Bosons with density-assisted hopping on the chain of linked squares at filling 1

Each site of the infinite chain of linked squares (rings ABAB, each joined to the next by a link between A sites) holds any number of bosons, n = b†b. An A site (1/2 of all) has 2 ring bonds and 1 link bond, and a B site has 2 ring bonds.
H = −Σ_ring K_ij − ¼ Σ_link K_ij + Σ u_i, with K_ij = b_i†b_j + 0.05b_i†(n_i + n_j)b_j + h.c. and u = ¾n(n − 1).
Bound e, the lowest energy per site at mean density ⟨n⟩ = 1.

Bounds and percentage ranges are rounded outwards (lower ends down, upper ends up). Gaps and other percentages come from the printed numbers.

Anderson's bound writes H as a sum of overlapping cluster Hamiltonians h, each at least its lowest level. A chemical potential handles the density: replacing u by v = u + 1.3n shifts e by 1.3. Each h conserves N = Σ n, so small N can be diagonalized (levels at or near the minimum are rounded down, to certified floors). For the tail of large N, h is bounded by a sum of one-site floors, since K_ij ≤ κ_i + κ_j with κ = 0.95n + 0.1n².
A ring bond, from A to B, has h = −K₁₂ + (4/9)v₁ + ½v₂. On |0, 2⟩, |1, 1⟩, |2, 0⟩ it is [2.05, −1.05√2, 0; −1.05√2, 221/180, −1.05√2; 0, −1.05√2, 82/45]. For N = 0…4 the lowest levels are 0, −0.387, −0.5499, −0.473, −0.152. For whole n the floor is (7/30)n² − (127/180)n ≥ 0.6n − 109/60 on A and 0.275n² − 0.675n ≥ 0.6n − 1.45 on B, so h ≥ 0.6N − 49/15, which is at least −0.2667 from N = 5 on.
A link bond has h = −¼K₁₂ + (1/9)(v₁ + v₂). On |1, 1⟩, |2, 0⟩ (symmetrized) it is [13/45, −0.525; −0.525, 41/90]. For N = 0…4 the lowest levels are 0, −0.106, −0.1594, −0.158, −0.1. For whole n the floor is (7/120)n² − (127/720)n ≥ 0.1n − 23/72 on each end, so h ≥ 0.1N − 23/36, which is at least −0.1389 from N = 5 on.
So e ≥ −1.3 − 0.5499 + 1/4 × (−0.1594) ≥ −1.890.

For the star of bonds around an A site, let h be 0.98u + 1.26n at the centre, plus the mean of u + 1.37n − 2K over its 2 ring neighbours, plus 0.02u + 0.11n − 0.125K for its link neighbour. For N = 0…7 the lowest levels are 0, −0.481, −0.753, −0.848, −0.8506, −0.815, −0.751, −0.661, and none is below −0.547 from there to N = 26. For whole n the floor is 0.5225n² − 1.49375n ≥ 0.09n − 1.0775 on the centre, 0.275n² − 0.64n ≥ 0.09n − 0.455 on each of 2 tips and 0.0025n² − 0.02375n ≥ 0.09n − 1.29375 on one tip, so h ≥ 0.09N − 3.28125, which is at least −0.8513 from N = 27 on. The stars add up to H with u replaced by u + 1.37n, so e ≥ −1.37 + 1/2 × (−0.8513) ≥ −1.796.

Trial states bound e from above. The best Gutzwiller product of one-site states that was found has probabilities P(0), P(1), … ≈ 0.282, 0.452, 0.215, 0.046, 0.005, <0.001, … with |⟨b⟩| = 1.00 on A, and 0.315, 0.454, 0.191, 0.036, 0.004, <0.001, … with |⟨b⟩| = 0.96 on B. From its unrounded amplitudes, on-site energy 0.5318 and hopping −2.2326 give e ≤ −1.700. Products of clusters of 2 sites, holding 1/2 of the ring bonds, give −1.710. Matrix-product states of bond dimension 2, 4, 8 and 12 give −1.741, −1.750, −1.752 and −1.752.

In the table, a cluster's bonds first have equal weights within a class, each with its share of its ends. Then each u, n and bond gets its own weight. The chemical potential is optimized for every entry. Sectors up to the listed N (lower for a row's smaller clusters) are certified one by one, on symmetric states, which hold the lowest level by Perron–Frobenius. A double star is a bond and every bond that touches it. 'With all neighbours' adds every adjacent site, and all bonds among them. A ball of radius 2 has the sites within two steps of one, and their bonds. An asterisk means that the tail's floor is reached, so a higher N could do better. Gaps from the reweighted bounds to −1.752 are relative to T = 2.21, the size of the hopping energy in the matrix-product state.
clusters | sites | N ≤ | states in the largest sector | e ≥ (equal) | e ≥ (reweighted) | gap | seconds
bonds | 2, 2 | 24 | 25 | −1.890 | −1.890 | 6.2% | 0.2
stars | 4, 3 | 21 | 1078 | −1.808 | −1.796* | 2.0% | 2
4-rings + link bonds | 4, 2 | 21 | 572 | −1.799 | −1.796* | 2.0% | 1
double stars | 5, 6 | 31 | 54264 | −1.784 | −1.776* | 1.1% | 61
bonds with all neighbours | 5, 6 | 31 | 54264 | −1.781 | −1.775* | 1.0% | 32
4-rings with all neighbours | 6 | 31 | 101592 | −1.769 | −1.768 | 0.72% | 94
balls of radius 2 | 7, 6 | 21 | 93093 | −1.773 | −1.767* | 0.68% | 84

For the balls of radius 2, leaving the weights of n, of u or of the bonds unoptimized gives −1.770, −1.771 or −1.772. With all weights free, also making equivalent sites agree on every P(n) up to n = 4 adds nothing visible. Thus −1.767 ≤ e ≤ −1.752, and the Gutzwiller bound is too high by 2.3% to 3.1% of T.

With the hopping scaled by s, using reweighted stars:
s | e ≥ | Gutzwiller e ≤ | its largest |⟨b⟩|
1/4 | −0.230 (limited by the tail) | −0.145 | 0.85
1/2 | −0.712 (limited by the tail) | −0.617 | 0.96
3/4 | −1.246 (limited by the tail) | −1.148 | 0.99
5/4 | −2.353 (limited by the tail) | −2.263 | 1.01
As e is concave in s, the true hopping energy at s = 1 is at least (−2.353 + 1.752)/0.25 = −2.404 and at most (−1.752 + 0.712)/0.5 = −2.08.